A few dressed operators in place of all of T1 and T2: 8 electrons in 7 orbitals of the molecule C=CN=N with the three bonds at C1 each 8° out of plane

The molecule C₂H₄N₂ (SMILES C=CN=N, with its heavy atoms numbered from the left), with the three bonds at C1 each 8° out of plane. Bond lengths in Å: C1–C2 1.33; N3–N4 1.21; C1–H5 1.08. We keep 8 electrons in 7 localized RHF/6-31G orbitals, and freeze the other 22. Filled in the mean field: 1 = σ(C1–H5), 2 = sp(N3), 3 = π(N3–N4), 4 = π(C1–C2). Empty: 5 = π*(N3–N4), 6 = π*(C1–C2), 7 = σ*(C1–H5).

H = Σ h_pq E_pq + ½ Σ (pq|rs)(E_pq E_rs − δ_qr E_ps), where E_pq = a_p†a_q + b_p†b_q, and a and b annihilate up and down electrons. Our bounds are for this finite model, defined by these rounded integrals, with h_pq = h_qp, (pq|rs) = (qp|rs) = (rs|pq) and all others zero. Repulsion integrals under 8 were replaced by their mean field. All energies are in millihartree.
h11 = −2902, h22 = −3111, h33 = −2815, h44 = −2558, h55 = −2541, h66 = −2330, h77 = −1980, h12 = 4, h13 = 11, h14 = 8, h17 = −151, h23 = −2, h24 = 34, h26 = 64, h34 = −88, h35 = −366, h36 = −18, h45 = −44, h46 = −18, h47 = −16, h56 = 38, h67 = −34
(11|11) = 689, (11|22) = 191, (11|33) = 200, (11|44) = 369, (11|55) = 200, (11|66) = 390, (11|77) = 642, (22|22) = 765, (22|33) = 465, (22|44) = 251, (22|55) = 506, (22|66) = 274, (22|77) = 188, (33|33) = 517, (33|44) = 235, (33|55) = 537, (33|66) = 245, (33|77) = 196, (44|44) = 443, (44|55) = 244, (44|66) = 457, (44|77) = 366, (55|55) = 579, (55|66) = 256, (55|77) = 197, (66|66) = 493, (66|77) = 388, (77|77) = 648
(14|14) = 19, (16|16) = 24, (17|17) = 158, (23|23) = 31, (25|25) = 42, (26|26) = 17, (35|35) = 174, (45|45) = 12, (46|46) = 135, (47|47) = 12, (56|56) = 8, (67|67) = 17
(11|24) = 11, (11|26) = 23, (11|34) = −10, (11|35) = 12, (11|36) = −19, (11|45) = −25, (11|46) = 108, (11|47) = 8, (11|56) = −14, (22|17) = 9, (22|24) = −8, (22|26) = −76, (22|34) = 27, (22|35) = 154, (22|36) = 26, (22|45) = 34, (22|46) = −52, (22|56) = 27, (33|26) = −33, (33|36) = 32, (33|45) = 41, (33|46) = −36, (44|17) = 72, (44|26) = 25, (44|35) = 34, (44|36) = −21, (44|45) = −31, (55|26) = −38, (55|35) = 10, (55|36) = 34, (55|45) = 45, (55|46) = −41, (55|56) = 10, (66|17) = 85, (66|26) = 26, (66|35) = 42, (66|36) = −23, (66|45) = −33, (66|56) = 8, (77|17) = −13, (77|24) = 11, (77|26) = 23, (77|34) = −9, (77|35) = 12, (77|36) = −19, (77|45) = −25, (77|46) = 104, (77|56) = −13
(14|16) = 21, (14|47) = 12, (14|67) = 15, (16|47) = 14, (16|67) = 18, (17|26) = 8, (17|36) = −8, (17|45) = −11, (17|46) = 36, (23|25) = 35, (24|46) = 18, (26|35) = −18, (26|45) = −9, (34|35) = 25, (34|46) = −16, (35|46) = −14, (35|56) = 23, (36|45) = 8, (46|56) = −22, (47|67) = 14

Can we bound the energy E of the lowest singlet to within 0.4 with a few well-chosen sums of cubic operators? The variational 2-RDM (two-electron reduced density matrix) lower bound, or bootstrap, is a semidefinite program. Its unknowns are the one- and two-body moments (expectation values), and it minimizes ⟨H⟩ under conditions that the true state meets. The moments that it finds, the minimizer, need not be those of any state. They can be taken real, and averaged over spin rotations. We start with the sum rules ⟨N⟩ = 8, ⟨E_pq N⟩ = 8⟨E_pq⟩ and ⟨S²⟩ = 0, and with ⟨O†O⟩ ≥ 0 for every O that removes two electrons (the P condition), adds two (Q) or moves one (G). The three-index conditions T1 and T2 are large, so we impose them only on a few chosen operators, such as eigenvectors of their matrices at the current minimizer. Each can give a separate inequality, or a row of a small matrix, which covers their combinations too. At each step we try further conditions, shortlist them by their results, and from that list keep the cheapest that meets the target, or else the cheapest that gains at least two thirds as much as the best.

For orbital 1, say, α1 = a1†a1, β1 = b1†b1, α1′ = 1 − α1, n1 = E11, m1 = 2 − n1, S1 is its spin, and z1 and d1 project on zero and double occupation. A configuration lists the number of electrons in each orbital. The upper bound comes from a trial state, here the lowest singlet eigenvector, at −13700.691. Its main configurations, with their weights rounded down, are 2222000 90.1%, 2202200 4.3%, 2220020 3.5%, 0222002 0.68%, 2211110 0.18%, 1221011 0.17%. Numbers are computed in floating point unless they are called proved. Proved bounds are rounded outwards. Unproved energies and gains can be off by 1 in their last digit, as we round them so that they add up. Working uses the printed numbers, an expectation value given without working uses the unrounded moments, and a 0 may be a small number rounded.

Step 1. P, Q and G give −13705.095, which leaves a gap of 4.404. We show a few of the moments, rounded, in units of 10⁻⁴. We mostly pick ones that differ a lot from the trial state's, or that a test below depends on.
moment | meaning | trial state | minimizer
z1 | σ(C1–H5) empty | 78 | 92
m3m4 | holes in π(N3–N4) times holes in π(C1–C2) | 104 | 338
m4n5 | holes in π(C1–C2) times electrons in π*(N3–N4) | 142 | 428
n5n6 | electrons in π*(N3–N4) times electrons in π*(C1–C2) | 128 | 424
E71² | a pair from σ(C1–H5) to σ*(C1–H5) | −1735 | −1822
E41E76 | electrons from σ(C1–H5) to π(C1–C2) and from π*(C1–C2) to σ*(C1–H5) | −237 | −325
E63E54 | electrons from π(N3–N4) to π*(C1–C2) and from π(C1–C2) to π*(N3–N4) | −867 | −1423
Against the trial state, the minimizer changes the terms of H that move no electrons by +5.64. Among the others, it saves most on moving a pair from σ(C1–H5) to σ*(C1–H5) (−1.38), then two electrons from π(N3–N4) and π(C1–C2) to π*(N3–N4) and π*(C1–C2) (−1.35), then a pair from π(C1–C2) to π*(C1–C2) (−1.30).
With K = n5 + n6 + n7 electrons excited, ⟨K(K − 1)⟩/⟨K⟩ would be 1 for double excitations alone. It is 1.11 in the trial state and 1.51 in the minimizer, whose excitations come in larger bunches.

Erdahl's T1 condition is ⟨O†O + OO†⟩ ≥ 0 for any sum O of products of three annihilators. The three-body terms cancel. T2 is like T1, but for products of a creator followed by two annihilators.
We count one eigenvector for each spin multiplet, and mark the quartets with a star. T1's lowest eigenvalues are −54, −53, −48, −39, −38, −35, −31, −27, −25, −24, −22. T2's lowest eigenvalues are −103, −100, −87, −87, −81, −74, −69, −66, −64, −60, −59*. The lowest eigenvector of T2 begins 0.28 a6†b6a3 + 0.25 a4†a5b4 + 0.24 b3†b6b4 + 0.20 a3†a6b4 + 0.20 b5†b6b4. These terms carry 28% of its weight, and on their own give ⟨O†O + OO†⟩ = 11, so the small terms are what makes it negative.

To find the numbered tests, we scan thousands of simple three-index inequalities at the minimizer, and pick a few that it breaks, favouring short ones with a large estimated gain.

(1) This tests the amplitude for moving two electrons from σ(C1–H5) and π*(C1–C2) to π(C1–C2) and σ*(C1–H5) with the T2 operators u = b1†a1a7, v = b1†a4a6 and w = b4†a1a6, writing (u,v) for ⟨u†v + vu†⟩.
(u,u) = ⟨α1β1′α7 + α1′β1α7′⟩ = ⟨α1′ − α1′β1′ − α1′α7 + β1′α7⟩ = 97 − 92 − 96 + 92 = 1
(v,v) = ⟨β1′α4α6 + β1α4′α6′⟩ = ⟨α4′ − β1′α4′ + β1′α6 − α4′α6⟩ = 439 − 29 + 30 − 422 = 18
(w,w) = ⟨α1β4′α6 + α1′β4α6′⟩ = ⟨α1′ − α1′β4′ − α1′α6 + β4′α6⟩ = 97 − 29 − 26 + 425 = 467
(u,v) = ⟨a1†a7†a6a4⟩ = −2
(u,w) = ⟨−a7†b4†b1a6⟩ = 77
(v,w) = ⟨−a4†b4†b1a1⟩ = −50
For O = 6u − v − w, (O,O) = 36(1) + 18 + 467 − 12(−2) − 12(77) + 2(−50) = −479, which is impossible. The trial state gives 96.

T2′ extends T2 by letting each of its two squares add its own single annihilators, on any of the same orbitals, to O. Three sets in braces give the orbitals for each of O's three factors. Eigenvectors halfway to the trial state are taken at the mean of its moments and the minimizer's. Hastings's perturbative operators are [T, a_p] for empty p and [T†, a_p] for filled p, where T = ½ Σ (pi|qj) E_pi E_qj/(ε_i + ε_j − ε_p − ε_q), over filled i, j and empty p, q, has the double excitations of first-order perturbation theory, and ε is the diagonal of the Fock matrix.
A condition's cost is its number of Lagrange multipliers: one for an equation or inequality, and r(r + 1)/2 for each spin block with r rows, which makes 3724 for P, Q and G. Its gain is the rise in the bound when we add it and solve again.
To search for good orbitals for a type of condition, we estimate the gains of many choices, solve with up to three of the most promising, and list the best. Other candidates may just take the orbitals of a numbered test. In all we solve with 14 conditions, and list 12.
condition | cost | gain
lowest T1 eigenvector | 1 | 0.201
(1) with any coefficients | 6 | 0.427
9 lowest T1 eigenvectors as separate inequalities | 9 | 0.619
9 lowest T2 eigenvectors as separate inequalities | 9 | 0.560
18 lowest T1 eigenvectors as separate inequalities | 18 | 0.729
9 lowest T2 eigenvectors halfway to the trial state as one matrix | 37 | 0.992
9 lowest T1 eigenvectors as one matrix | 45 | 0.833
9 lowest T2 eigenvectors as one matrix | 45 | 0.650
18 lowest T2 eigenvectors as one matrix | 115 | 0.934
T2′ on the commutators [H, a_p] | 231 | 0.000
T2′ on the perturbative operators | 231 | 0.608
T2 on {3,5}†{3,4}{3,5,6} | 308 | 0.380
We keep the 18 lowest T1 eigenvectors as separate inequalities, and the gap falls to 3.675.

Step 2.
moment | meaning | trial state | minimizer
z1 | σ(C1–H5) empty | 78 | 89
m1n5 | holes in σ(C1–H5) times electrons in π*(N3–N4) | 19 | 198
n5n7 | electrons in π*(N3–N4) times electrons in σ*(C1–H5) | 19 | 215
E64² | a pair from π(C1–C2) to π*(C1–C2) | −3770 | −3850
E41E76 | electrons from σ(C1–H5) to π(C1–C2) and from π*(C1–C2) to σ*(C1–H5) | −237 | −304
⟨K(K − 1)⟩/⟨K⟩ is 1.47, against 1.11 in the trial state.

T1's lowest eigenvalues are −39, −33, −32, −28, −27, −24, −23, −20, −19, −19, −18. T2's lowest eigenvalues are −75, −64, −53, −51, −49, −48, −46, −44, −42, −41, −40. The lowest eigenvector of T2 begins 0.45 a5†a5b3 + 0.43 b5†b5b3 + 0.34 a3†b3a3 + 0.27 a3†b5a5 − 0.22 b7†b7b3. These terms carry 62% of its weight, and on their own give ⟨O†O + OO†⟩ = 805.

(2) This tests the amplitude for moving two electrons from σ(C1–H5) and π*(C1–C2) to π(C1–C2) and σ*(C1–H5) with the T2 operators u = b1†a1a7, v = b3†a3a7 and w = b4†a1a6.
(u,u) = ⟨α1β1′α7 + α1′β1α7′⟩ = ⟨α1′ − α1′β1′ − α1′α7 + β1′α7⟩ = 95 − 89 − 93 + 88 = 1
(v,v) = ⟨α3β3′α7 + α3′β3α7′⟩ = ⟨α3′ − α3′β3′ − α3′α7 + β3′α7⟩ = 487 − 471 − 45 + 50 = 21
(w,w) = ⟨α1β4′α6 + α1′β4α6′⟩ = ⟨α1′ − α1′β4′ − α1′α6 + β4′α6⟩ = 95 − 26 − 24 + 415 = 460
(u,v) = ⟨−a1†b3†b1a3⟩ = −4
(u,w) = ⟨−a7†b4†b1a6⟩ = 70
(v,w) = 0
For O = 8u + v − w, (O,O) = 64(1) + 21 + 460 + 16(−4) − 16(70) − 2(0) = −639, which is impossible. The trial state gives 97.

We solve with 12 conditions, and list 10.
condition | cost | gain
lowest T1 eigenvector | 1 | 0.069
lowest T2 eigenvector | 1 | 0.046
(2) with any coefficients | 6 | 0.321
9 lowest T1 eigenvectors as separate inequalities | 9 | 0.222
9 lowest T2 eigenvectors as separate inequalities | 9 | 0.178
9 lowest T2 eigenvectors halfway to the trial state as one matrix | 37 | 0.541
9 lowest T1 eigenvectors as one matrix | 45 | 0.422
9 lowest T2 eigenvectors as one matrix | 45 | 0.291
T2 on {1,4,5}†{1}{6,7} | 99 | 0.333
9 lowest T1 eigenvectors in one matrix with those kept | 352 | 1.032
We keep the 9 lowest T1 eigenvectors in one matrix with those kept, and the gap falls to 2.643.

Step 3. The unit is now 10⁻⁵.
moment | meaning | trial state | minimizer
z1 | σ(C1–H5) empty | 776 | 835
m1n5 | holes in σ(C1–H5) times electrons in π*(N3–N4) | 194 | 995
n5n6 | electrons in π*(N3–N4) times electrons in π*(C1–C2) | 1284 | 2613
S1·S4 | spin correlation of σ(C1–H5) and π(C1–C2) | −131 | −175
E61E74 | electrons from σ(C1–H5) to π*(C1–C2) and from π(C1–C2) to σ*(C1–H5) | −2615 | −3641
⟨K(K − 1)⟩/⟨K⟩ is 1.33, against 1.11 in the trial state.

T1's lowest eigenvalues are −235, −197, −164, −147, −129, −121, −103, −95, −89, −76, −74. T2's lowest eigenvalues are −425, −363, −328, −300, −292, −270, −263, −253, −249, −235, −234. The lowest eigenvector of T2 begins 0.27 a5†b6a4 − 0.26 a5†a5b3 − 0.26 b5†b5b3 − 0.24 a3†a6b3 − 0.20 a6†b6a4. These terms carry 31% of its weight, and on their own give ⟨O†O + OO†⟩ = 1387.

(3) This tests the spins and occupations of σ(C1–H5), π(C1–C2) and σ*(C1–H5) with the T2 operators u = b1†a1a4, v = b4†a1a7 and w = b7†a4a7.
(u,u) = ⟨α1β1′α4 + α1′β1α4′⟩ = ⟨β1′ − α1′β1′ + α1′α4′ − β1′α4′⟩ = 919 − 835 + 104 − 220 = −32, which is already impossible
(v,v) = ⟨α1β4′α7 + α1′β4α7′⟩ = ⟨α1′ − α1′β4′ − α1′α7 + β4′α7⟩ = 919 − 220 − 886 + 170 = −17, which is already impossible
(w,w) = ⟨α4α7β7′ + α4′α7′β7⟩ = ⟨α7 − α4′α7 + α4′β7 − α7β7⟩ = 906 − 157 + 170 − 793 = 126
(u,v) = ⟨−a7†b1†b4a4⟩ = 21
(u,w) = ⟨a1†b7†b1a7⟩ = 56
(v,w) = ⟨−a1†b7†b4a4⟩ = 21
For O = 2u − v − w, (O,O) = 4(−32) + (−17) + 126 − 4(21) − 4(56) + 2(21) = −285, which is impossible. The trial state gives 75.

We solve with 13 conditions, and list 11.
condition | cost | gain
lowest T2 eigenvector | 1 | 0.197
(3) with any coefficients | 6 | 0.095
9 lowest T1 eigenvectors as separate inequalities | 9 | 0.254
9 lowest T2 eigenvectors as separate inequalities | 9 | 0.371
18 lowest T2 eigenvectors as separate inequalities | 18 | 0.382
9 lowest T1 eigenvectors as one matrix | 45 | 0.334
9 lowest T2 eigenvectors as one matrix | 45 | 0.436
18 lowest T1 eigenvectors as one matrix | 139 | 0.470
T2′ on the perturbative operators | 231 | 0.136
T1 on {1,4}{1,7}{2,4,6,7} | 281 | 0.402
9 lowest T1 eigenvectors in one matrix with those kept | 631 | 0.600
We keep the 9 lowest T2 eigenvectors as one matrix, and the gap falls to 2.207.

Step 4.
moment | meaning | trial state | minimizer
m1n7 | holes in σ(C1–H5) times electrons in σ*(C1–H5) | 3257 | 3417
m2n7 | holes in sp(N3) times electrons in σ*(C1–H5) | 18 | 247
n5n6 | electrons in π*(N3–N4) times electrons in π*(C1–C2) | 1284 | 1991
E41² | a pair from σ(C1–H5) to π(C1–C2) | 567 | 926
E71E64 | electrons from σ(C1–H5) to σ*(C1–H5) and from π(C1–C2) to π*(C1–C2) | −5612 | −6344
Against the trial state, the minimizer changes the terms of H that move no electrons by +2.41. Among the others, it saves most on moving two electrons from σ(C1–H5) and π(C1–C2) to π*(C1–C2) and σ*(C1–H5) (−0.65), then a pair from π(C1–C2) to π*(C1–C2) (−0.60), then two electrons from sp(N3) and π(N3–N4) to π*(N3–N4) and π*(C1–C2) (−0.51).

T1's lowest eigenvalues are −136, −126, −111, −108, −94, −93, −85, −76, −72*, −70, −62. T2's lowest eigenvalues are −226, −195, −192, −185, −178, −169, −165, −158, −154, −150, −147. The lowest eigenvector of T2 begins 0.28 a5†a5b3 + 0.27 b4†b5b3 + 0.22 a5†b5a5 − 0.21 b1†b5b3 + 0.20 b5†b5b3. These terms carry 28% of its weight, and on their own give ⟨O†O + OO†⟩ = 1481.

(4) This tests the amplitude for moving a pair from σ(C1–H5) to π(C1–C2) with the T1 operators u = a1b1a7 and v = a4b4a7.
(u,u) = ⟨α1β1α7 + α1′β1′α7′⟩ = ⟨α7 + α1′β1′ − α1′α7 − β1′α7⟩ = 902 + 824 − 882 − 826 = 18
(v,v) = ⟨α4β4α7 + α4′β4′α7′⟩ = ⟨α7 + α4′β4′ − α4′α7 − β4′α7⟩ = 902 + 3939 − 99 − 123 = 4619
(u,v) = ⟨a4†b4†b1a1⟩ = 463
For O = 10u − v, (O,O) = 100(18) + 4619 − 20(463) = −2841, which is impossible. The trial state gives 1190.

condition | cost | gain
(4) with any coefficients | 3 | 0.035
9 lowest T1 eigenvectors as separate inequalities | 9 | 0.198
9 lowest T2 eigenvectors as separate inequalities | 9 | 0.217
18 lowest T2 eigenvectors as separate inequalities | 18 | 0.237
9 lowest T1 eigenvectors as one matrix | 37 | 0.296
9 lowest T2 eigenvectors as one matrix | 45 | 0.283
T2 on {1,4,6}†{7}{1,6} | 99 | 0.109
18 lowest T1 eigenvectors as one matrix | 126 | 0.421
9 lowest T2 eigenvectors in one matrix with those kept | 171 | 0.387
9 lowest T1 eigenvectors in one matrix with those kept | 598 | 0.448
We keep the 18 lowest T1 eigenvectors as one matrix, and the gap falls to 1.786.

Step 5.
moment | meaning | trial state | minimizer
z1 | σ(C1–H5) empty | 776 | 820
m3n6 | holes in π(N3–N4) times electrons in π*(C1–C2) | 1231 | 1735
n5n6 | electrons in π*(N3–N4) times electrons in π*(C1–C2) | 1284 | 1979
S1·S7 | spin correlation of σ(C1–H5) and σ*(C1–H5) | −59 | −87
E64² | a pair from π(C1–C2) to π*(C1–C2) | −37702 | −38297

T1's lowest eigenvalues are −96, −82, −77, −69, −67, −56, −54, −48, −42, −38, −36. T2's lowest eigenvalues are −176, −170, −157, −149, −148, −142, −135, −131, −124, −121, −116. The lowest eigenvector of T2 begins 0.35 a3†a5b3 + 0.25 a3†a4b3 − 0.20 a3†b5a3 + 0.19 a5†a5b3 − 0.18 a5†a6b5. These terms carry 29% of its weight, and on their own give ⟨O†O + OO†⟩ = 4084.

(5) This tests the spins and occupations of σ(C1–H5), π(C1–C2) and σ*(C1–H5) with the T2 operators u = b1†a1a4 and v = b7†a4a7.
(u,u) = ⟨α1β1′α4 + α1′β1α4′⟩ = ⟨β1′ − α1′β1′ + α1′α4′ − β1′α4′⟩ = 896 − 820 + 58 − 144 = −10, which is already impossible
(v,v) = ⟨α4α7β7′ + α4′α7′β7⟩ = ⟨α7 − α4′α7 + α4′β7 − α7β7⟩ = 886 − 91 + 118 − 795 = 118
(u,v) = ⟨a1†b7†b1a7⟩ = 58
For O = 2u − v, (O,O) = 4(−10) + 118 − 4(58) = −154, which is impossible. The trial state gives 58. Mixing in 154/212 ≈ 73% of the trial state would repair it, so alone it can close at most that much of the gap.

We solve with 12 conditions, and list 10.
condition | cost | gain
lowest T1 eigenvector | 1 | 0.043
(5) alone | 1 | 0.037
9 lowest T1 eigenvectors as separate inequalities | 9 | 0.089
9 lowest T2 eigenvectors as separate inequalities | 9 | 0.161
18 lowest T2 eigenvectors as separate inequalities | 18 | 0.176
9 lowest T1 eigenvectors as one matrix | 45 | 0.137
9 lowest T2 eigenvectors as one matrix | 45 | 0.213
T1 on {1,7}{1,4,6}{1,4,7} | 146 | 0.229
9 lowest T2 eigenvectors in one matrix with those kept | 171 | 0.291
9 lowest T1 eigenvectors in one matrix with those kept | 1285 | 0.467
We keep the 9 lowest T1 eigenvectors in one matrix with those kept, and the gap falls to 1.319.

Step 6. The unit is now 10⁻⁴.
moment | meaning | trial state | minimizer
d7 | σ*(C1–H5) doubly occupied | 76 | 78
m4n5 | holes in π(C1–C2) times electrons in π*(N3–N4) | 142 | 195
n5n6 | electrons in π*(N3–N4) times electrons in π*(C1–C2) | 128 | 194
S1·S7 | spin correlation of σ(C1–H5) and σ*(C1–H5) | −6 | −8
E64² | a pair from π(C1–C2) to π*(C1–C2) | −3770 | −3811

T1's lowest eigenvalues are −5.1, −3.5, −3.2, −2.9*, −2.4, −2.2*, −2.0, −1.7, −1.4, −1.4, −1.2. T2's lowest eigenvalues are −13, −12, −12, −11, −10, −9.5, −8.9, −8.2, −8.1, −7.5, −7.3. The lowest eigenvector of T2 begins 0.28 a3†a5b3 − 0.24 a4†b6a4 + 0.22 a6†b6a5 + 0.22 a3†a4b3 + 0.21 a6†b6a6. These terms carry 28% of its weight, and on their own give ⟨O†O + OO†⟩ = 574.

(6) This tests the spins and occupations of σ(C1–H5), π*(C1–C2) and σ*(C1–H5) with the T2 operators u = b7†a6a7, v = b1†a1a6 and w = b7†a5a7.
(u,u) = ⟨α6α7β7′ + α6′α7′β7⟩ = ⟨β7 + α6α7 − α6β7 − α7β7⟩ = 88 + 6 − 15 − 78 = 1
(v,v) = ⟨α1β1′α6 + α1′β1α6′⟩ = ⟨α1′ − α1′β1′ − α1′α6 + β1′α6⟩ = 90 − 80 − 10 + 13 = 13
(w,w) = ⟨α5α7β7′ + α5′α7′β7⟩ = ⟨β7 + α5α7 − α5β7 − α7β7⟩ = 88 + 8 − 7 − 78 = 11
(u,v) = ⟨a1†b7†b1a7⟩ = 6
(u,w) = ⟨a6†a5α7 − a6†a5β7⟩ = −2 − (−4) = 2
(v,w) = 0
For O = 5u − 2v − w, (O,O) = 25(1) + 4(13) + 11 − 20(6) − 10(2) + 4(0) = −52, which is impossible. The trial state gives 19.7.

condition | cost | gain
lowest T1 eigenvector | 1 | 0.023
(6) with any coefficients | 6 | 0.021
9 lowest T1 eigenvectors as separate inequalities | 9 | 0.060
9 lowest T2 eigenvectors as separate inequalities | 9 | 0.158
9 lowest T1 eigenvectors as one matrix | 31 | 0.109
9 lowest T2 eigenvectors halfway to the trial state as one matrix | 37 | 0.320
9 lowest T2 eigenvectors as one matrix | 45 | 0.215
9 lowest T2 eigenvectors in one matrix with those kept | 171 | 0.258
T1 on {1,7}{1,4,6}{4,6,7} | 181 | 0.143
9 lowest T1 eigenvectors in one matrix with those kept | 1674 | 0.223
We keep the 9 lowest T2 eigenvectors halfway to the trial state as one matrix, and the gap falls to 0.999.

We stop here, at our limit of six steps.

These six additions cost 1863, and fall short of the target. Leaving out each addition in turn would lose 0.000, 0.000, 0.045, 0.000, 0.528 and 0.320. For comparison, P, Q and G would leave 0.996 with all of T1 at a cost of 6958, or 0.065 with all of T2′ at a cost of 74781.

For the conditions that we kept, the Lagrange multipliers write H as a constant plus terms with nonnegative expectation values (a sum-of-squares certificate, too long to print). Rounding them and the trial state, checking in exact arithmetic and rounding the result outwards proves −13701.690 ≤ E ≤ −13700.691.
Evaluating the certificate in the trial state shows where the remaining gap is, rounded so as to add up: 0.010 in P, 0.076 in Q, 0.395 in G, 0.084 in step 3's addition, 0.002 in step 4's addition, 0.350 in step 5's addition and 0.082 in step 6's addition. The other conditions have under 0.001 each.